A particle in a floor plan of seven rectangles

· A · ·
B C D E
· F G ·

The columns are 2, 4, 4 and 1 wide, and the rows, from the top, 4, 1 and 1 high. Bound the lowest eigenvalue λ of the continuum −∇² in the lettered region, with ψ = 0 on its walls. How is the kinetic energy shared between the directions?

Bounds, including the ranges in percent, are rounded outwards (lower ones down, upper ones up). Gaps and those ranges come from the printed bounds.

Enlarging the region lowers λ, so the enclosing 11×6 box gives λ ≥ π²(1/121 + 1/36) ≥ 0.3557. Rounding it into a disc of the same area 35 also lowers it (Faber–Krahn), so λ ≥ 2.4048²π/35 ≥ 0.5190. Along a wall-to-wall chord of length ℓ, the kinetic energy is at least π²/ℓ² per unit probability. Summed over the axis-parallel chords through a point, 1/ℓ² is 1/121 + 1/36 = 157/4356 in C; 1/64 + 1/36 = 25/576 in F; 1/36 + 1/16 = 13/144 in A; 1/121 + 1/4 = 125/484 in D; 1/64 + 1/4 = 17/64 in G; 1/121 + 1 = 122/121 in B and E. So λ ≥ 157π²/4356 ≥ 0.3557.

The inscribed 4×6 rectangle ACF gives λ ≤ 13π²/144 ≤ 0.8911. A better trial state mixes the normalized ground states of two rectangles, each extended by zero: u₁ on ACF (4×6, level 0.8911) and u₂ on CDFG (8×2, level 2.622). Where they overlap, (∫uᵢuⱼ, ∫∇uᵢ·∇uⱼ) is (0.214, 0.0921) for u₁u₂. These are rounded to the safe side, and ψ = 50u₁ + 3u₂ has ∫ψ² ≥ 2573.2 and ∫|∇ψ|² ≤ 2278.978, so λ ≤ 0.8857.

Hersch's method gives each shared edge its own number p, and adds p∫ψ² over that edge to the energy on one side and −p∫ψ² on the other, which changes nothing in total. Each rectangle then separates into intervals with these Robin coefficients at their ends (∞ at walls), and λ is at least the lowest rectangle's level. The table gives each interval's two coefficients and its ground state, with rounded constants and coordinates measured within the rectangle, and adds up the exact levels, each rounded down.

rectangle | x ends: ground state | y ends: ground state | level ≥
A | (∞, ∞): sin(πx/4) | (0.16, ∞): sin(0.474(4−y)) | 0.616 + 0.224 = 0.840
B | (∞, −3): sinh(3.00x) | (∞, ∞): sin(πy) | −9.000 + 9.869 = 0.869
C | (3, 1.52): sin(0.634x + 0.21) | (0.84, −0.16): cos(0.665y − 0.90) | 0.402 + 0.442 = 0.844
D | (−1.52, 3.01): sinh(1.52(4−x) + 0.56) | (0.37, ∞): sin(1.78(1−y)) | −2.311 + 3.154 = 0.843
E | (−3.01, ∞): sinh(2.99(1−x)) | (∞, ∞): sin(πy) | −8.970 + 9.869 = 0.899
F | (∞, 0.91): sin(0.633x) | (∞, −0.84): sin(0.682y) | 0.401 + 0.464 = 0.865
G | (−0.91, ∞): sinh(0.909(4−x)) | (∞, −0.37): sin(1.29y) | −0.826 + 1.668 = 0.842

Hence λ ≥ 0.840, set by A. Subdividing tightens this. Each row below uses the optimal p on its grid for the lower bound, and Rayleigh–Ritz with piecewise biquadratic functions for the upper one. Graded parts grow as 1:3:5:… from both ends.

parts per side | numbers p | functions | lower | upper | gap/upper | time
1 | 7 | 15 | 0.843 | 0.879 | 4.1% | 5 ms
2 equal | 42 | 85 | 0.847 | 0.871 | 2.8% | 10 ms
4 equal | 196 | 393 | 0.853 | 0.865 | 1.4% | 20 ms
8 equal | 840 | 1681 | 0.8578 | 0.8628 | 0.58% | 70 ms
8 graded | 840 | 1681 | 0.8602 | 0.8623 | 0.24% | 90 ms
16 graded | 3472 | 6945 | 0.86148 | 0.86207 | 0.068% | 0.4 s

The certificate's 0.840 closes 94% of the gap between Faber–Krahn's 0.5190 and the upper bound 0.86207.

Let T be the ground state's kinetic energy along the x axis. Multiplying that term by t is the same as dividing lengths along the axis by √t, and the new level is at most 0.86207 + (t − 1)T.

t | lower | upper | hence
0.25 | 0.42490 | 0.42509 | T ≤ 0.583
0.64 | 0.65435 | 0.65491 | T ≤ 0.577
0.81 | 0.75259 | 0.75334 | T ≤ 0.577
1.21 | 0.9793 | 0.9807 | T ≥ 0.558
1.44 | 1.1066 | 1.1083 | T ≥ 0.555
4 | 2.2435 | 2.2513 | T ≥ 0.460

With 0.86148 ≤ λ ≤ 0.86207, T is 64% to 67% of λ along x (the best trial state has 66.0%).